Ground-state phase diagram of the hard-core lattice gas on the triangular lattice

The infinite triangular lattice consists of the integer points (x, y), with metric R² = x² + xy + y². Each site has an occupation n = 0 or 1, and H = Σ V nᵢnⱼ − Σ μ nᵢ, counting each pair once, with couplings labelled by symmetry class. No two particles may form a pair of class 1, 2, 3, 4 or 5.

class | R² | example | pairs per site
1 | 1 | (0,0) to (1,0) | 3
2 | 3 | (0,0) to (1,1) | 3
3 | 4 | (0,0) to (2,0) | 3
4 | 7 | (0,0) to (2,1) | 6
5 | 9 | (0,0) to (3,0) | 3
7 | 13 | (0,0) to (3,1) | 6
8 | 16 | (−3,0) to (1,0) | 3

Bound the ground-state energy per site, E₀, for all real V₇, V₈ and μ.

With spatial averages θ = ⟨n⟩ and P = ⟨nᵢnⱼ⟩, the energy per site is E = −μθ + 6V₇P₇ + 3V₈P₈. An inequality that holds in every state of a small cluster can be averaged over all the cluster's symmetry images. That makes it a linear constraint on these moments in any configuration, periodic or not. Below, a, b, c, … are the values on a cluster's sites, in order, and brackets give the classes of their pairs.

On the 4-site cluster a (1,−1), b (0,0), c (4,0), d (0,1) [ab, ad, bd excluded; ac, cd in class 7; bc in 8], the integer N = a+b−c+d has ⟨N⟩ = 2θ and ⟨N²⟩ = 4θ − 4P₇ − 2P₈, so N(N−1) ≥ 0 gives L₁ = θ − 2P₇ − P₈ ≥ 0.
On the 17-site cluster a (1,−1), b (2,−1), c (3,−1), d (0,0), e (1,0), f (2,0), g (3,0), k (−1,1), l (0,1), m (1,1), o (2,1), p (3,1), r (−1,2), s (0,2), t (1,2), u (2,2), v (0,3), add these lines, whose means follow the arrows:
  3(k + p) − 2(a + b + c + d + e + f + g + l + m + o + r + s + t + u + v) → −24θ
  2(au + av + cr + cv) − 3(dp + gk + ku + pr) → −4P₇
  −8kp → −8P₈
  2(bv + du + gr) − 3(ap + ck) → 0, in a further class 6, with R² = 12
Over 32 allowed states the least sum is −2, so L₂ = 1 − 12θ − 2P₇ − 4P₈ ≥ 0.

These, with the obvious P₇ ≥ 0 and P₈ ≥ 0, enclose a polytope with 4 vertices. As E is linear, its least value at a vertex bounds E₀ from below.

vertex | k with Lₖ = 0 | θ | P₇ | P₈ | E
I | 1 | 0 | 0 | 0 | 0
II | 2 | 1/12 | 0 | 0 | −μ/12
III | 1, 2 | 1/13 | 1/26 | 0 | (3V₇ − μ)/13
IV | 1, 2 | 1/16 | 0 | 1/16 | (3V₈ − μ)/16

Periodic structures realize these:
I: the empty lattice.
II: particles only at (0,0), with periods (2,2), (−2,4) (12-site 2√3×2√3 cell).
III: particles only where 3x − y ≡ 0 mod 13 (13-site √13×√13 cell).
IV: particles only at (0,0), with periods (4,0), (0,4) (16-site 4×4 cell).

As all 4 are realized, the bound is always exact. A realized vertex is a ground state wherever no adjacent vertex (in brackets) is lower:
I: μ ≤ 0 (II), 3V₇ ≥ μ (III), 3V₈ ≥ μ (IV).
II: μ ≥ 0 (I), 36V₇ + μ ≥ 0 (III), 9V₈ + μ ≥ 0 (IV).
III: μ ≥ 3V₇ (I), 36V₇ + μ ≤ 0 (II), 13V₈ + μ ≥ 16V₇ (IV).
IV: μ ≥ 3V₈ (I), 9V₈ + μ ≤ 0 (II), 16V₇ ≥ 13V₈ + μ (III).

The last table starts from the box in which each moment has its own range, and admits the Lₖ by cluster size. It counts the region's vertices and those that a structure realizes. The searches whose results were kept took 0.2 s, with candidate clusters and inequalities already listed.

inequalities | vertices | realized | relative volume
none | 8 | 1 | 30000
up to 4 sites | 4 | 1 | 2500
up to 17 sites | 4 | 4 | 1.00